Casimir inequalities for a spin-(½, ½, 1, ½, 2) Heisenberg strip with five sites, one square and one pendant spin per cell

Each cell n ∈ ℤ has spins aₙ, bₙ, cₙ, dₙ and fₙ of lengths ½, ½, 1, ½ and 2 (ħ = 1), and

H = Σₙ [aₙ·bₙ + aₙ·cₙ + cₙ·aₙ₊₁ + bₙ·dₙ + cₙ·fₙ + fₙ·cₙ₊₁].

Bound the ground-state energy per cell, e, in exact rationals by adding angular momenta.

Bounds and percentage ranges are rounded outwards (lower ends down, upper ends up). The gap and percentages come from the printed bounds.

Averaged over n, let x = ⟨aₙ·bₙ⟩, y = ⟨aₙ·cₙ + cₙ·aₙ₊₁⟩/2, z = ⟨bₙ·dₙ⟩ and u = ⟨cₙ·fₙ + fₙ·cₙ₊₁⟩/2, so that e = x + 2y + z + 2u. A block here is two groups of spins, with one coupling inside each and one between them. The pairs in a group of total length A add up to [A(A + 1) − Σs(s + 1)]/2, and groups of lengths A ≥ B have a scalar product in [−B(A + 1), AB]. A block's lowest level, averaged over its images under the lattice's symmetries, is a linear inequality on the means, and a linear program combines these.

Single bonds give x ≥ −3/4, y ≥ −1, z ≥ −3/4 and u ≥ −3, so e ≥ −3/4 − 2 − 3/4 − 6 = −19/2 = −9.5.

Blocks of three spins:
- b₁·(a₁ + d₁) ≥ −½×(1 + 1), so x + z ≥ −1 (the last optimum had −3/2).
- a₂·(c₁ + c₂) ≥ −½×(2 + 1), so y ≥ −3/4 (was −1).
- c₂·(f₁ + f₂) ≥ −1×(4 + 1), so u ≥ −5/2 (was −3).
Then e = (x + z) + 2y + 2u ≥ −1 − 3/2 − 5 = −15/2 = −7.5. An optimal point is x = −1/4, y = −3/4, z = −3/4, u = −5/2.

Blocks of four spins:
- c₂·(f₁ + a₂ + f₂) ≥ −1×(9/2 + 1), so y + 2u ≥ −11/2 (was −23/4).
Then e = (x + z) + y + (y + 2u) ≥ −1 − 3/4 − 11/2 = −29/4 = −7.25. An optimal point is x = −1/4, y = −3/4, z = −3/4, u = −19/8.

Blocks of five spins:
- c₂·(f₁ + a₂ + f₂ + a₃) ≥ −1×(5 + 1), so y + u ≥ −3 (was −25/8).
Then e = (x + z) + 2(y + u) ≥ −1 − 6 = −7. An optimal point is x = −1/4, y = −1/2, z = −3/4, u = −5/2. Such blocks of six gain nothing in x, y, z and u alone.

All two-group blocks of up to six among seven consecutive spins (ordered a₁, b₁, c₁, d₁, f₁, a₂, …), with 24 unknowns, stay at −7.

From above, take products of blocks in which two groups at full length are coupled to their least total spin. The projection theorem gives the moments, and a bond between blocks has their product. Periods of 1 and 2 cells were searched.
- Single spins, repeated every cell: point a₁, d₁, f₁ up and b₁, c₁ down. Then x = −1/4, y = −1/2, z = −1/4 and u = −2, so e ≤ −11/2 = −5.5.
- Pairs, repeated every cell: couple b₁ with d₁ to a singlet, so that ⟨b₁·d₁⟩ = −3/4; point a₁, f₁ up and c₁ down. Then x = 0, y = −1/2, z = −3/4 and u = −2, so e ≤ −23/4 = −5.75.
- Up to five spins, repeated every two cells: couple b₁ with d₁ to a singlet, so that ⟨b₁·d₁⟩ = −3/4; likewise b₂ with d₂; couple f₁ + a₂ + f₂ + a₃ (spin 5) with c₂ to total spin 4, pointing up, so that, for example, ⟨f₁·c₂⟩ = −12/5, ⟨a₂·c₂⟩ = −3/5, ⟨fᶻ₁⟩ = 48/25, ⟨aᶻ₂⟩ = 12/25 and ⟨cᶻ₂⟩ = −4/5; point c₁ down. Then x = 0, y = (−2×12/25 − 2×3/5)/4 = −27/50, z = −3/4 and u = (−2×48/25 − 2×12/5)/4 = −54/25, so e ≤ −123/20 = −6.15.

Numerically, locally translation-invariant density matrices on 9 spins certify e ≥ −6.884 (2 s for the best cluster tried), and a matrix-product state of bond dimension 32 certifies e ≤ −6.785 (1 s). The gap between the rational bounds −7 and −123/20 is 0.850, about 13% of |e| ≈ 6.785. By the numerical bounds, the rational lower bound's own error is 13 to 26% of that gap.

The matrix-product state has x = −0.257, y = −0.562, z = −0.659 and u = −2.372 (uncertified). Its excess over −7, which includes its own error, is the sum of each inequality's slack times its multiplier:

inequality | slack | multiplier | product
x + z ≥ −1 | 0.084 | 1 | 0.084
y + u ≥ −3 | 0.066 | 2 | 0.132

These products, from the rounded means, add up to 0.216.

With coupling J on the u bonds, e = x + 2y + z + 2Ju. The inequalities above give:

J | optimal x, y, z, u | e ≥
0 to 1 | −1/4, −3/4, −3/4, −9/4 | −5/2 − (9/2)J
1 to 4 | −1/4, −1/2, −3/4, −5/2 | −2 − 5J